Cutting a 10-site piece of the triangular lattice into fragments: lower bounds in the extended Hubbard model

The sites, with one orbital each, lie on a triangular grid:

 1   2       3
   4   5   6   7
         8   9
      10

The 15 nearest-neighbour bonds are 1–2, 4–5–6–7, 8–9, 1–4, 2–4, 2–5, 3–6, 3–7, 5–8, 6–8, 6–9, 7–9 and 8–10. The Hamiltonian is H = −t Σ hᵢⱼ + U Σ nᵢ↑nᵢ↓ + V Σ (nᵢ − 1)(nⱼ − 1), where hᵢⱼ = Σσ (c†ᵢσ cⱼσ + h.c.) hops along a bond. Here t = −1, U = 6 and V = 3 on the bonds, so energies are in units of |t|.

We bound E₀, the lowest energy of this finite lattice model with five electrons, using interacting pieces of at most six sites.

Bounds are rounded outwards (lower ones down, upper ones up, after a tiny safety margin that can shift even round values). Gaps and percentages come from the printed numbers.

From above, the best determinant found gives −3.765 and a Lanczos vector of spin 1/2 over 5400 determinants gives E₀ ≤ −3.959, with a hopping energy of −5.59. For a lower bound, put xᵢ = nᵢ − 1 and qᵢ = xᵢ²/2. Since Σxᵢ = −5, the on-site terms equal 6Σqᵢ − 15, and any multiple μ(Σxᵢ + 5) can be subtracted. If H is cut into pieces, E₀ is at least the sum of their lowest eigenvalues, each taken over all electron numbers N and spins S (Anderson's bound).

Start with the bonds. Each term is shared equally among those of the 15 pieces that contain it. Here μ = −12.6, which leaves a constant of 48. Like pieces share a row.

piece | how many | N, S | energy ≥
h₁₂ + 3q₁ + 2q₂ + 6.3x₁ + 4.2x₂ + 3x₁x₂ | 3 | 1, 1/2 | −5.281
h₂₄ + 2(q₂ + q₄) + 4.2(x₂ + x₄) + 3x₂x₄ | 2 | 1, 1/2 | −4.201
h₂₅ + 2q₂ + 1.5q₅ + 4.2x₂ + 3.15x₅ + 3x₂x₅ | 3 | 1, 1/2 | −3.878
h₃₆ + 3q₃ + 1.2q₆ + 6.3x₃ + 2.52x₆ + 3x₃x₆ | 1 | 1, 1/2 | −5.114
h₅₆ + 1.5q₅ + 1.2q₆ + 3.15x₅ + 2.52x₆ + 3x₅x₆ | 2 | 1, 1/2 | −3.189
h₅₈ + 1.5(q₅ + q₈) + 3.15(x₅ + x₈) + 3x₅x₈ | 1 | 1, 1/2 | −3.401
h₆₇ + 1.2q₆ + 2q₇ + 2.52x₆ + 4.2x₇ + 3x₆x₇ | 2 | 1, 1/2 | −3.748
h₈,₁₀ + 1.5q₈ + 6q₁₀ + 3.15x₈ + 12.6x₁₀ + 3x₈x₁₀ | 1 | 1, 1/2 | −9.737

So E₀ ≥ 48 − 3×5.281 − 2×4.201 − 3×3.878 − 5.114 − 2×3.189 − 3.401 − 2×3.748 − 9.737 = −20.005. The pieces' ground states disagree: ⟨q₈⟩ is 0.009 in {8, 10} but 0.308 in {6, 8} (the symmetry-averaged trial state has 0.078). Moving a little of a term to the piece where it contributes the higher energy raises the sum.

The next table tunes the shares, then adds a free-electron piece that spans the whole graph (its minimum is −Σ|one-electron levels|), and then lets overlapping pieces trade terms Sᵢ·Sⱼ, xᵢxⱼ and longer hops that cancel in the sum. Each entry has its own tuned μ. A piece that lies inside a larger one is dropped.

pieces | how many | sites in each | equal | tuned | free piece | trades | gap/hopping energy | seconds
bonds | 15 | 2 | −19.906 | −17.215 | −11.197 | −11.197 | 129% | 2.1
stars (a site and its neighbours) | 4 | 4–6 | −14.484 | −4.328 | −4.328 | −4.294 | 6.0% | 7.2
connected triples | 24 | 3 | −24.515 | −5.888 | −5.866 | −5.686 | 31% | 7.1
connected sets of four | 37 | 4 | −20.062 | −4.938 | −4.937 | −4.801 | 15% | 37

For the stars, the three steps remove 96%, 0% and 0.3% of the equal shares' gap.

Here is a whole certificate on the stars, with the shares from the column “tuned” rounded. Here μ = −7.67, which leaves a constant of 23.35. A piece's slack is its mean in the trial state less its bound.

piece | copies | N, S | energy ≥ | slack
h₁₂ + h₁₄ + 0.63h₂₄ + 0.24(h₂₅ + h₄₅) + 6q₁ + 3.65(q₂ + q₄) + 0.45q₅ + 7.67x₁ + 4.82(x₂ + x₄) + 0.5x₅ + 3(x₁x₂ + x₁x₄) + 2.22x₂x₄ + 0.64(x₂x₅ + x₄x₅) | 1 | 2, 1 | −5.896 | 0.056
0.37h₂₄ + 0.76(h₂₅ + h₄₅) + 0.56h₅₆ + 0.58h₅₈ + 0.15h₆₈ + 2.35(q₂ + q₄) + 4.66q₅ + 0.13q₆ + 0.74q₈ + 2.85(x₂ + x₄) + 6.46x₅ + 0.77x₆ + 0.93x₈ + 0.78x₂x₄ + 2.36(x₂x₅ + x₄x₅) + 1.02x₅x₆ + 1.23x₅x₈ + 0.33x₆x₈ | 1 | 4, 0 | −4.992 | 0.184
h₃₆ + h₃₇ + h₆₇ + h₇₉ + 0.37h₅₆ + 0.21h₅₈ + 0.68(h₆₈ + h₈₉) + 0.9h₆₉ + 6(q₃ + q₇) + 0.54q₅ + 5.68q₆ + 2.02q₈ + 3.05q₉ + 7.67(x₃ + x₇) + 0.2x₅ + 6.91x₆ + 1.6x₈ + 5.58x₉ + 3(x₃x₆ + x₃x₇ + x₆x₇ + x₇x₉) + 1.82x₅x₆ + 0.59x₅x₈ + 2.3x₆x₈ + 3.16x₆x₉ + 1.71x₈x₉ | 1 | 5, 1/2 | −10.760 | 0.087
0.07h₅₆ + 0.21h₅₈ + 0.17h₆₈ + 0.1h₆₉ + 0.32h₈₉ + h₈,₁₀ + 0.35q₅ + 0.19q₆ + 3.24q₈ + 2.95q₉ + 6q₁₀ + 0.51x₅ − 0.01x₆ + 5.14x₈ + 2.09x₉ + 7.67x₁₀ + 0.16x₅x₆ + 1.18x₅x₈ + 0.37x₆x₈ − 0.16x₆x₉ + 1.29x₈x₉ + 3x₈x₁₀ | 1 | 2, 0 | −6.044 | 0.055

So E₀ ≥ 23.35 − 5.896 − 4.992 − 10.760 − 6.044 = −4.342. The slacks add up to 0.382, which is this certificate's gap up to rounding, and 48% of that lies in the piece on {2, 4, 5, 6, 8}. The best entry in the table of all the cuts gives −4.294 ≤ E₀ ≤ −3.959.